The transverse-field Ising model on a polyhedron of 8 triangles and 2 quadrilaterals, at Γ = 1

With Pauli matrices on 8 sites, H = C − Γ Σ Xᵢ and C = Σ J ZᵢZⱼ over 16 bonds:
J = 2 on 1–2, 1–6, 2–3, 2–5, 3–4, 3–8, 4–7, 5–6, 6–7, 7–8
J = 1 on 1–8, 2–8, 3–5, 4–5, 5–7, 6–8
Bound the lowest energy E₀.

Bounds are rounded outwards (lower ones down, upper ones up), and the values g(b) are rounded down before they are summed. Errors come from the printed bounds.

C is least, −18, in 2 configurations, such as {1,3,5,7} down, which frustrates 2–8, 3–5, 5–7, 6–8. So −18 − 8×1 = −26 ≤ E₀ ≤ −18. Give each site half of its bonds' energy, of size at most ½Σ|J|. Xᵢ anticommutes with that, so E₀ ≥ −2×√(1² + 2.5²) − 6×√(1² + 3.5²) ≥ −27.226. That ignores frustration. Sharing out only 0.3C, and bounding the rest by C's minimum, E₀ ≥ −0.7×18 − 2×√(1² + 0.75²) − 6×√(1² + 1.05²) ≥ −23.800.

No off-diagonal element is positive, so E₀ ≥ min Hψ/ψ over configurations, for any ψ > 0 (Barta). Take ψ = r^(C/2) with r = 0.766. If flipping site i raises C by 2bᵢ, then Hψ/ψ = Σ g(bᵢ) with g(b) = −b/2 − 0.766ᵇ, which is at least −3.655 at b = 7, −2.764 at 5, −1.95 at 3, −1.266 at 1, −0.806 at −1, −0.725 at −3, −1.292 at −5, −2.963 at −7. The worst configuration at each value of C:
C | configurations | down spins of the worst | Hψ/ψ
−18 | 2 | {1,3,5,7} | 6g(5) + 2g(3) ≥ −20.484
−14 | 2 | {2,3,6,7} | 2g(5) + 6g(3) ≥ −17.228
−12 | 4 | {2,4,6} | 2g(7) + g(5) + 2g(3) + 2g(1) + g(−3) ≥ −17.231
−10 | 8 | {2,3,4,6} | g(7) + g(5) + 2g(3) + 3g(1) + g(−1) ≥ −14.923
−8 | 24 | {1,3,5} | 4g(5) + 2g(1) + g(−1) + g(−5) ≥ −15.686
−6 | 22 | {2,4,5,6} | 6g(3) + 2g(−3) ≥ −13.15
−4 | 28 | {1,4,5} | 2g(5) + g(3) + 2g(1) + 2g(−1) + g(−5) ≥ −12.914
−2 | 30 | {2,6} | 2g(7) + g(3) + g(1) + 3g(−3) + g(−5) ≥ −13.993
0 | 20 | {2,4,5} | 3g(3) + g(1) + 2g(−1) + g(−3) + g(−5) ≥ −10.745
2 | 30 | {1,3} | g(7) + g(5) + g(1) + 2g(−1) + g(−3) + g(−5) + g(−7) ≥ −14.277
4 | 36 | {1,2,3} | g(3) + 2g(1) + 3g(−1) + g(−3) + g(−7) ≥ −10.588
6 | 24 | {2,3} | 2g(3) + 4g(−1) + 2g(−7) ≥ −13.05
10 | 8 | {1,2} | g(3) + g(1) + 4g(−3) + g(−5) + g(−7) ≥ −10.371
12 | 12 | {2} | g(7) + g(−1) + 2g(−3) + 2g(−5) + 2g(−7) ≥ −14.421
16 | 4 | {1} | g(5) + 2g(−3) + 2g(−5) + 3g(−7) ≥ −15.687
26 | 2 | {} | 2g(−5) + 6g(−7) ≥ −20.362
So Barta's bound is E₀ ≥ −20.484.

The eigenvector certifies −18.94416 ≤ E₀ ≤ −18.94415. It has mean X ≈ 0.24, and weight ≈ 0.89 on the 2 minima of C. Optimized Barta and Rayleigh bounds, with sizes counted after symmetry, and errors from that upper end relative to the 0.94415 that it gains below −18:
  log ψ ∝ C (1 parameter): −20.478 (162%) and −18.388 (59%)
  a weight per bond (5 parameters): −19.237 (31%) and −18.786 (17%)
  + ZᵢZⱼ at distance 2 (10 parameters): −19.012 (7.2%) and −18.903 (4.4%)
  + all ZᵢZⱼ (11 parameters): −19.001 (6.0%) and −18.908 (3.8%)
  + any function of each bᵢ (19 parameters, 0.1 s): −18.9499 (0.61%) and −18.9406 (0.38%)
Minimizing ⟨H⟩ subject only to ⟨O†O⟩ ≥ 0 needs no enumeration. It gives −19.211 (28%; 36 moments) with O spanned by 1 and single Paulis, −19.211 (28%; 80 moments) with bond ZZ too and −18.9487 (0.48%; 484 moments, 0.6 s) with all bond strings.

The two simple lower bounds at other fields, each retuned, with wC shared out among the sites and the rest bounded by C's minimum:
Γ | w | anticommutation ≥ | r | Barta ≥ | E₀ ≤
0.25 | 0.1 | −19.49 | 0.63 | −18.28 | −18.05
3 | 0.9 | −35.40 | 0.8756 | −31.30 | −27.70
10 | 1 | −84.19 | 0.954 | −82.78 | −81.09